21 spin-polarized electrons on Haldane's sphere at 2l = 37 with gate-screened repulsion

N = 21 spin-polarized electrons share the 38 orbitals of one Landau level on a sphere, a finite shell with l = 37/2. That is one flux quantum above the value 2l = (5/3) N + 1 of Jain's ν = 3/5 state. With n_m the number of pairs of angular momentum 2l − m (m odd), and Haldane's pseudopotentials V_m as coefficients,
H = 0.2471 n₁ + 0.1048 n₃ + 0.0639 n₅ + 0.0451 n₇ + 0.0346 n₉ + 0.028 n₁₁ + 0.0236 n₁₃ + 0.0204 n₁₅ + 0.0181 n₁₇ + 0.0164 n₁₉ + 0.0151 n₂₁ + 0.014 n₂₃ + 0.0132 n₂₅ + 0.0126 n₂₇ + 0.0121 n₂₉ + 0.0117 n₃₁ + 0.0115 n₃₃ + 0.0113 n₃₅ + 0.0112 n₃₇.
These are the rounded values for 1/r − 1/√(r² + 16) (in units of e²/εℓ) in the n = 0 Landau level, with r the chord in magnetic lengths ℓ and radius √(37/2). There is no neutralizing background. Bound the ground-state energy E.

Bounds are rounded outwards (lower ones down, upper ones up), and the certificate's constant down. Gaps come from the printed numbers, and the shares of the excess are rounded to sum to 100%.

The 19 numbers n_m ≥ 0 sum to 210. Spread evenly over the pair states they give 12.272, the mean energy of all 2.9×10¹⁰ states. The occupations 10001111111000000011111111100000011110 of the L_z orbitals give E ≤ 11.185. An unrestricted determinant (0.5 s) gives E ≤ 11.027. Gaps to the best upper bound are given as shares of the 1.245 gained below that mean.

Minimizing ⟨H⟩ over mean n_m, under conditions that every state obeys, bounds E from below. The rank-k density multipole has the square G_k = 21 + 2 Σ R_k(m) n_m ≥ 0, where the 6j symbol in R_k(m) = 38(−1)^m{37/2 37/2 37−m; 37/2 37/2 k} makes it a polynomial in x = (37 − m)(38 − m)/721.5 − 1: R₁ = x, R₂ = (1443 x² + 2 x − 481)/960. The 17 holes form h_m = n_m − (2/19) w_m ≥ 0 pairs in a channel of w_m states, so n₁ ≥ 146/19, n₃ ≥ 138/19, n₅ ≥ 130/19 and so on.
With G₁ alone, the minimum 5.729 has n₁₁ ≈ 175.88 and n₁₃ = 34.125, where R₁ ≈ −0.027, −0.168 and G₁ = 0. Dually, with rounded multipliers, every V_m ≥ 0.0288 + 0.0311 R₁, and Σ R_k n_m ≥ −10.5, so E ≥ 210·0.0288 − 10.5·0.0311 ≥ 5.721.
With G₁ and G₂ alone, the minimum 7.426 has n₇ ≈ 130.47, n₉ ≈ 27.83 and n₃₇ ≈ 51.70, where R₂ ≈ −0.375, −0.477, 1.000 and G₁ = G₂ = 0. Dually, again with rounded multipliers, every V_m ≥ 0.0389 + 0.0502 R₁ + 0.0224 R₂, so E ≥ 210·0.0389 − 10.5·0.0726 ≥ 7.406.
With G₁, …, G₃ alone, the minimum 8.861 has n₃ ≈ 10.56, n₅ ≈ 96.71, n₁₉ ≈ 18.70 and n₂₁ ≈ 84.04, where R₃ ≈ −0.288, −0.449, 0.427, 0.333 and G₁ = G₂ = G₃ = 0.
With G₁, …, G₄ alone, the minimum 9.535 has n₃ ≈ 45.24, n₅ ≈ 40.22, n₁₅ ≈ 52.25, n₁₇ ≈ 50.45 and n₃₇ ≈ 21.84, where R₄ ≈ −0.435, −0.241, 0.081, −0.142, 1.000 and G₁ = G₂ = G₃ = G₄ = 0.
Each row gives the bound, and the multipole that its minimum violates most, both from unrounded n_m.
conditions | E ≥ | gap | worst multipole | time
G_k, k ≤ 1 | 5.729 | 426% | G₂ = −186 | <1 ms
G_k, k ≤ 2 | 7.426 | 289% | G₃ = −191 | 1 ms
G_k, k ≤ 3 | 8.861 | 174% | G₄ = −118 | 2 ms
G_k, k ≤ 4 | 9.535 | 120% | G₅ = −100 | 2 ms
G_k, k ≤ 5 | 9.802 | 98% | G₆ = −66 | 3 ms
G_k, k ≤ 6 | 10.039 | 79% | G₁₅ = −58 | 4 ms
G_k, k ≤ 8 | 10.059 | 78% | G₂₃ = −27 | 6 ms
G_k, k ≤ 10 | 10.060 | 78% | G₂₃ = −25 | 9 ms
G_k, k ≤ 12 | 10.063 | 77% | G₁₅ = −26 | 10 ms
G_k, k ≤ 16 | 10.156 | 70% | G₁₇ = −24 | 20 ms
G_k, k ≤ 20 | 10.187 | 67% | G₂₆ = −7.8 | 30 ms
G_k, k ≤ 28 | 10.188 | 67% | G₂₉ = −4.7 | 60 ms
G_k, k ≤ 37 | 10.188 | 67% | all ≥ 0 | 90 ms
all G_k, holes | 10.266 | 61% | all ≥ 0 | 0.1 s
Onsager's choice, subtracting the potential's own multipole expansion, gives 7.667 (gap 270%).

A rounded certificate for the full linear program subtracts
0.04743 G₁ + 0.03909 G₂ + 0.02444 G₃ + 0.01195 G₄ + 0.00423 G₅ + 0.00079 G₆ + 0.00006 G₉ + 0.00003 G₁₅ + 0.00001 G₁₇ + 0.00004 G₂₈ + 0.05375 h₁ + 0.00056 h₇ + 0.00028 h₉ + 0.00003 h₁₉ + 0.00009 h₂₁ + 0.00005 h₃₃ + 0.00018 h₃₅ + 0.00013 h₃₇
from H, leaving the constant −2.270583 and pair energies ≥ 0.059689. So E ≥ 210·0.059689 − 2.270583 ≥ 10.264. The best trial state's excess of 0.763 over that sits, by unrounded values, in h₁ (49%), G₃ (14%), G₂ (13%), G₄ (10%), G₁ (6%) and G₅ (5%), with the other 3% in smaller terms. The unrounded certificate, which isn't printed, proves the stronger 10.266.

For cubic O, O†O + OO† has no three-body part, so it constrains the n_m too. Its positivity for O = a†a†a† (T1: 51 blocks up to 6×6, 0.1 s) gives 10.383 (gap 52%). Adding O = a†a†a (T2: 55 blocks up to 19×19, 0.2 s) gives 10.589 (gap 35%). In all, 10.589 ≤ E ≤ 11.027, with the lower bound from the run with T2, whose own certificate isn't printed.

The mean n_m for m ≤ 19 at each optimum, and the structure factor from all the unrounded n_m (uncertified):
m | x | spread evenly | linear program | + T1, T2 | best trial
1 | 0.85 | 21.81 | 7.68 | 10.93 | 14.60
3 | 0.65 | 20.61 | 35.26 | 30.58 | 24.90
5 | 0.46 | 19.42 | 26.44 | 20.63 | 21.68
7 | 0.29 | 18.22 | 6.42 | 13.97 | 15.77
9 | 0.13 | 17.03 | 6.00 | 15.04 | 15.23
11 | −0.03 | 15.83 | 22.89 | 17.75 | 17.00
13 | −0.17 | 14.64 | 25.65 | 17.70 | 17.25
15 | −0.30 | 13.44 | 21.37 | 15.25 | 15.07
17 | −0.42 | 12.25 | 5.24 | 11.93 | 11.97
19 | −0.53 | 11.05 | 3.89 | 9.56 | 9.72
G_k/21 for k = 1, …, 12, linear program: 0, 0, 0, 0, 0, 0, 3.23, 1.71, 0, 0.83, 0.79, 0.35.
+ T1, T2: 0.00, 0.03, 0.08, 0.16, 0.28, 0.59, 1.70, 1.19, 0.90, 0.69, 0.52, 0.39.
Best trial: 0.04, 0.12, 0.22, 0.32, 0.44, 0.55, 1.32, 0.82, 0.61, 0.61, 0.55, 0.50.

Adding ⟨H⟩ ≤ 11.027 and extremizing each quantity proves that every ground state has 10.84 ≤ ⟨n₁⟩ ≤ 16.83, 14.03 ≤ ⟨n₃⟩ ≤ 32.51, 2.38 ≤ ⟨G₇⟩ ≤ 46.15 and G₁ ≤ 7.60. As L(L + 1) = 360.75 G₁, its angular momentum is L ≤ 103/2, out of a possible 357/2.